Free energy of the spin-½ XY ferromagnet on the checkerboard lattice with two types of bond at T = 8

The infinite checkerboard lattice has sites A and B in each cell (x,y). With a bare letter meaning cell 0, the bonds of type 1 are the translates of A–A(1,0), A–B, A–B(1,0), A–B(0,−1) and A–B(1,−1); those of type 2 are the translates of B–B(0,1). Each site has Pauli matrices X, Y, Z, and H is the sum of −XᵢXⱼ − YᵢYⱼ over bonds of type 1 and −2 XᵢXⱼ − 2 YᵢYⱼ over bonds of type 2. Bound f = −T ln tr e^(−H/T) per site.

Bounds are rounded outwards (lower ones down, upper ones up). Gaps and their scale Δ come from the printed numbers, and Δ is rounded up.

Cover the lattice with copies of a tile of N sites. The product of their Gibbs states gives Nf ≤ −T ln tr e^(−H_tile/T) + ⟨cut bonds⟩ (Gibbs–Bogoliubov). For a lower bound, put bonds related by H's symmetries in one class, and divide each coupling in the tile by the share of its class that the tiles keep. H is then the mean of that tiling's symmetric images, and as f is concave in H, Nf is at least the scaled tile's free energy.

The tile 1 = A, 2 = B has these levels, with Sᶻ = ΣZᵢ/2.
Sᶻ = 0: on ↑↓, ↓↑, [0, −2; −2, 0] gives −2, 2
Sᶻ = ±1: 0
The trace is e^(1/4) + 2 + e^(−1/4) ≈ 4.06283, and the cut bonds average zero, so f ≤ −5.6075. It lacks a class of bond, and so gives no lower bound.

The tile 1 = B(0,−1), 2 = A(−1,0), 3 = A, 4 = B, repeated by (2,0) and (1,1), has these levels.
Sᶻ = 0: on ↑↑↓↓, ↑↓↑↓, ↑↓↓↑, ↓↑↑↓, ↓↑↓↑, ↓↓↑↑, [0, −2, −2, −2, −4, 0; −2, 0, −2, −2, 0, −4; −2, −2, 0, 0, −2, −2; −2, −2, 0, 0, −2, −2; −4, 0, −2, −2, 0, −2; 0, −4, −2, −2, −2, 0] gives −3 − √41, −2, 0, 2, −3 + √41, 6
Sᶻ = ±1: on ↑↑↑↓, ↑↑↓↑, ↑↓↑↑, ↓↑↑↑, [0, −2, −2, −4; −2, 0, −2, −2; −2, −2, 0, −2; −4, −2, −2, 0] gives −3 − √17, −3 + √17, 2, 4
Sᶻ = ±2: 0
The trace is e^(1.18) + 2e^(0.89) + e^(1/4) + 3 + 2e^(−0.14) + … ≈ 18.809, so f ≤ −5.8686. Scaling 1–2, 1–3, 2–3, 1–4, 2–4, 3–4 by 2 makes the trace e^(2.35) + 2e^(1.78) + e^(1/2) + 3 + 2e^(−0.28) + … ≈ 31.727, so f ≥ −6.9144.

These are the bounds from the tiles found to keep the most squared coupling, with times that leave out that search.
N | bonds kept | f ≥ | f ≤ | time
2 | 1 of 6 | – | −5.6075 | <0.01 s
4 | 6 of 12 | −6.9144 | −5.8686 | 0.01 s
6 | 9 of 18 | −6.7925 | −5.8898 | 0.02 s
8 | 13 of 24 | −6.6881 | −5.9246 | 0.04 s
10 | 16 of 30 | −6.6861 | −5.9265 | 0.2 s
12 | 23 of 36 | −6.5474 | −5.9512 | 3 s

Now order the sites by y, then x, then letter. Give each a shield, a few earlier sites, and let h be its bonds to earlier sites. By strong subadditivity, f is at least the mean over sites of ⟨h⟩ − T[S(site and shield) − S(shield)]. Each term alone is at least −T ln λmax(R), where R is e^(−h/T) traced over the site.
A has the earlier neighbours A(−1,0), B(1,−1), B(0,−1), and R has eigenvalues 2.031 (×4), 2.095 (×2), 2.223 (×2). Its shield then grows by B(2,−1), B(−1,0), B(3,−1).
B has the earlier neighbours A, A(−1,0), B(0,−1), and R has eigenvalues 2.040 (×2), 2.128 (×2), 2.193 (×2), 2.413 (×2). Its shield then grows by B(−1,0), B(1,−1), B(−2,0).
So −4 ln(2.223 × 2.413) gives f ≥ −6.72. The Markov entropy decomposition instead minimizes that mean over density matrices that agree wherever their images under H's symmetries overlap, with shields grown to k sites. Its gap to the best tiling's f ≤ −5.9512 is given relative to Δ = 0.652, the most that the best lower bound lets f lie below −T ln 2.
k | unknown averages | f ≥ | gap/Δ | time
3 | 28 | −6.3094 | 55% | 0.1 s
4 | 111 | −6.2158 | 41% | 0.2 s
5 | 369 | −6.2032 | 39% | 1 s
6 | 1680 | −6.1962 | 38% | 29 s

These are some uncertified averages in the density matrices that attain those bounds, with a dash where none of them holds the sites.
average | k = 3 | k = 4 | k = 6
⟨XX⟩ on A, A(1,0) | 0.202 | 0.177 | 0.158
⟨XX⟩ on A, B | 0.219 | 0.184 | 0.171
⟨XX⟩ on B, B(0,1) | 0.286 | 0.274 | 0.271
⟨XX⟩ on A, B(2,−1) | 0.443 | 0.141 | 0.043
⟨XX⟩ on A(−1,0), B(2,−1) | – | 0.385 | 0.043
⟨XX⟩ on B(1,−1), B(0,−1) | 0.465 | 0.128 | 0.060
⟨XX⟩ on B(0,−1), B(2,−1) | – | 0.367 | 0.029
⟨XX⟩ on B(0,−1), B(−1,0) | – | 0.290 | 0.046

With translations as the only lattice symmetry, k = 4 gives −6.2216. For comparison, the high-temperature series −T ln 2 − (9/2)T⁻¹ − 6T⁻² + (29/4)T⁻³ is no bound. It is set beside the bounds on f here.
T | k = 4 ≥ | tiles ≤ | series
32 | −22.328 | −22.274 | −22.327
16 | −11.397 | −11.284 | −11.393
8 | −6.216 | −5.951 | −6.187
4 | −4.285 | −3.603 | −4.159
2 | −4.030 | −2.843 | −4.230